Is there a gap in a qutrit chain with the move 00 ↔ 21?

Each site of an infinite chain has the states |0⟩, |1⟩, |2⟩, and H = Σhᵢ, where hᵢ acts on 2 consecutive sites as P₁ + P₂, with orthogonal projectors on
P₁: 3|00⟩ + |21⟩
P₂: |01⟩
Bound Δ, the infimum of the positive spectrum over all finite defects and domain walls between zero-energy states.

All bounds are rounded outwards (lower ones down, upper ones up). The percentage width comes from the printed bounds.

The moves conserve the count N(1) − N(2). Up to period 3, the repeating patterns on which no term acts are 1, 2, 02 and 022.

Upper bounds. H maps a finite defect in such patterns only to other shapes and positions of it, and any positive level among these is at least Δ. A search of thousands of defects for low levels gave these examples:
- …222 1 222… and …222 00 222… form a closed class, which stays in place. On it 10H = [[1,3], [3,9]]. Here there is 1 zero mode, and the next level is 1.
- …222 111… and …222 00 111… form a closed class, which stays in place. On it 10H = [[1,3], [3,19]]. Here the lowest level is (10 − 3√10)/10 ≤ 0.05132.
- …222 1000000 222… belongs to a closed class of 34 shapes, which stays in place. Here there is 1 zero mode, and the next level is at most 0.03463.

On 3 sites, h₁+h₂ splits the strings on which it acts into connected classes:
000 021 210: [[18,3,3], [3,1,0], [3,0,1]]/10, eigenvalues 0, 1/10, 19/10
001 211: [[19,3], [3,1]]/10, characteristic polynomial 10x² − 20x + 1, eigenvalues (10 − 3√10)/10, (10 + 3√10)/10
002 212 (and 2 more with this spectrum): [[9,3], [3,1]]/10, eigenvalues 0, 1
010 (and 4 more with this spectrum): 1

Lower bounds. Let εₘ be the least nonzero level of m consecutive terms with open ends. Terms more than 1 apart commute, so their products are ≥ 0, and ‖h‖ ≤ 1. Squaring the block and adding its translates, as Knabe did, then gives Δ ≥ (mεₘ − 1)/(m − 1), which no length below makes positive. More flexibly, a semidefinite program makes Σᵢⱼhᵢhⱼ/(m − |i − j|) − γΣhᵢ/m + Y⊗1 − 1⊗Y ≥ 0 on the block, where Y acts on the excited states of m − 1 terms, within each class of strings that they connect. Over all translates Y cancels and only distant products are missing, so H² ≥ γH and Δ ≥ γ.
m | largest matrix | εₘ ≥ | in the class of | unknowns in Y | γ | seconds
2 | 3 | 0.0513 | 001 | 2 | fails (≈ −0.80) | 0.02
3 | 5 | 0.0513 | 0010 | 14 | fails (≈ −0.10) | 0.04
4 | 8 | 0.0513 | 00100 | 68 | 0.0169 | 0.5
5 | 13 | 0.0456 | 000000 | 288 | 0.0169 | 2
6 | 21 | 0.0392 | 0000000 | 1142 | 0.0169 | 6
7 | 34 | 0.0346 | 00000000 | 4374 | 0.0169 | 37

What mattered at m = 6. Each version of that inequality is limited by a worst block state (uncertified), whose products at distance 0, 1, … add up to about the best γ, in units of its energy. With Y = 0 it has 12, 24, 22, 20, 16, 6% of its energy on successive terms (averaged over degenerate states), whereas Y forces equal shares.
version | % of its energy in the leading parts of h | products by distance | γ
Y = 0 | P₁: 50, P₂: 50 | 1.000, −1.138, ≈0, ≈0, ≈0, ≈0 | none
no products beyond distance 1 | P₁: 74, P₂: 26 | 1.000, −1.308 | none
full | P₁: 100 | 1.0000, −1.1337, 0.1506, ≈0, ≈0, ≈0 | 0.0169

So 0.0169 ≤ Δ ≤ 0.03463, a width of 51% of the upper bound.